Two-mode Dicke model of 20 + 2 qubits with a diamagnetic term

Qubits with Pauli matrices X, Y, Z form groups of N = 20 and 2, and Σₛ sums over group s. They couple to two untruncated modes through q = a + a†, q′ = b + b† and yₛ = ΣₛXᵢ/√Nₛ. In units of a's quantum,
H = a†a + 2.25b†b + 0.75Σ₁Zᵢ + 2Σ₂Zᵢ + 0.1q² + 0.2qy₁ + 0.3qy₂ + 0.25q′y₂.
Enclose the ground energy E over all spin sectors, and ⟨q²⟩.

Bounds and percentage ranges are rounded outwards (lower ends down, upper ends up), and product states' energies are rounded up. Gaps and percentage errors come from the printed numbers.

With |A|² = A†A, a†a = |a − a†|²/4 + q²/4 − 1/2, so the commuting coordinates x = (q, q′, y₁, y₂) have the potential xᵀKx/4, with K = [1.4, 0, 0.4, 0.6; 0, 2.25, 0, 0.5; 0.4, 0, 0, 0; 0.6, 0.5, 0, 0]. The qubits' splittings are Δ = 1.5, 4. If each group were an oscillator (Holstein–Primakoff), the squared frequencies would be the eigenvalues of diag(1, 2.25, 1.5, 4)(K + diag(0, 0, 1.5, 4)), so z⁴ − 24.7125z³ + 157.098125z² − 338.199375z + 212.76 = 0 and z ≈ 1.09, 2.46, 4.87, 16.3. The unrounded roots estimate E as (Σ√z − 8.75)/2 − 19 ≈ −18.947325. A product state with ⟨X⟩ = 0, 0, and each mode in its best Gaussian state, gives E ≤ −18.908392. Ritz's method on 19488 permutation-symmetric states about it gives E ≤ −18.947094, a gain of C ≈ 0.0387.

From below, subtract |A|²/4 for one operator A on each mode and each qubit, as if the ground state were a Gaussian in x.
For a: A = (a − a†) + 1.144q − 0.011q′ + 0.153y₁ + 0.118y₂. Its commutator leaves (1.144 − 1)/2 = 0.072.
For b: A = 1.5(b − b†) − 0.017q + 1.491q′ + 0.001y₁ + 0.121y₂. Its commutator leaves (2.2365 − 2.25)/2 = −0.00675.
For a qubit of group 1: A = −icY + 1.226(X − y₁/√20) + (0.187q + 0.001q′ + 1.216y₁ − 0.004y₂)/√20. Its own X has the weight 1.226 + (1.216 − 1.226)/20 = 1.2255, so c = 1.5/1.2255 ≈ 1.2239902 makes the commutator supply 0.75Z. In the sum over the group, Σ(X − y/√N)² = N − y² and its cross terms cancel, so the group costs 20(c² + 1.226²)/4 ≤ 15.006141.
For a qubit of group 2: A = −icY + 2.009(X − y₂/√2) + (0.234q + 0.16q′ − 0.007y₁ + 2.001y₂)/√2. Its own X has the weight 2.009 + (2.001 − 2.009)/2 = 2.005, so c = 4/2.005 ≈ 1.9950125, and the cost is 2(c² + 2.009²)/4 ≤ 4.008078.
Let W's rows be the linear forms in x that end each A. What is left of K is
K + diag(0, 0, 1.226², 2.009²) − WᵀW = [0.00125, 0.000304, −0.000769, −0.000421; 0.000304, 0.001197, 0.000096, 0.000731; −0.000769, 0.000096, 0.000961, 0.000696; −0.000421, 0.000731, 0.000696, 0.003499].
That is positive semidefinite, with the nonzero pivots 0.0013, 0.0011, 4.2e-4, 0.0026, so E ≥ 0.072 − 0.00675 − 15.006141 − 4.008078 = −18.948969.

With more digits, and with parts of W left out:
restriction | lower bound | gap/C | time
no x in the modes' A (adiabatic) | −20.626 | 43 | 20 ms
W diagonal | −19.702 | 20 | 20 ms
no q or q′ in the qubits' A | −19.033 | 2.2 | 20 ms
no y in the modes' A | −18.968 | 0.54 | 20 ms
no restriction | −18.947193 | 0.0026 | 20 ms
The oscillator estimate is too low by 0.34% to 0.60% of C.

Re-optimized squares give H + 0.01q² ≥ −18.938232 and H − 0.01q² ≥ −18.956303. Subtracting E ≤ −18.947094 and dividing shows 0.8862 ≤ ⟨q²⟩ ≤ 0.9209 in the ground state, where a's vacuum has 1.

With one thing changed, and C taken afresh in each row:
change | product state's energy (⟨X⟩ = 0) | oscillator estimate | E | gap/C
mode–qubit couplings × 0.25 | −18.9083920 | −18.9107276 | [−18.9107278, −18.9107268] | 4.3e-4
× 0.5 | −18.9083920 | −18.9178079 | [−18.9178012, −18.9177951] | 6.5e-4
× 0.75 | −18.908392 | −18.929864 | [−18.929826, −18.929796] | 0.0014
× 1.5 | −18.90839 | −19.00174 | [−19.00090, −19.00026] | 0.0070
× 2 | −18.9083 | −19.0950 | [−19.0909, −19.0876] | 0.018
each N × 4 | −75.908392 | −75.947325 | [−75.947294, −75.947266] | 7.2e-4
each N × 20 | −379.9083920 | −379.9473247 | [−379.9473212, −379.9473129] | 2.1e-4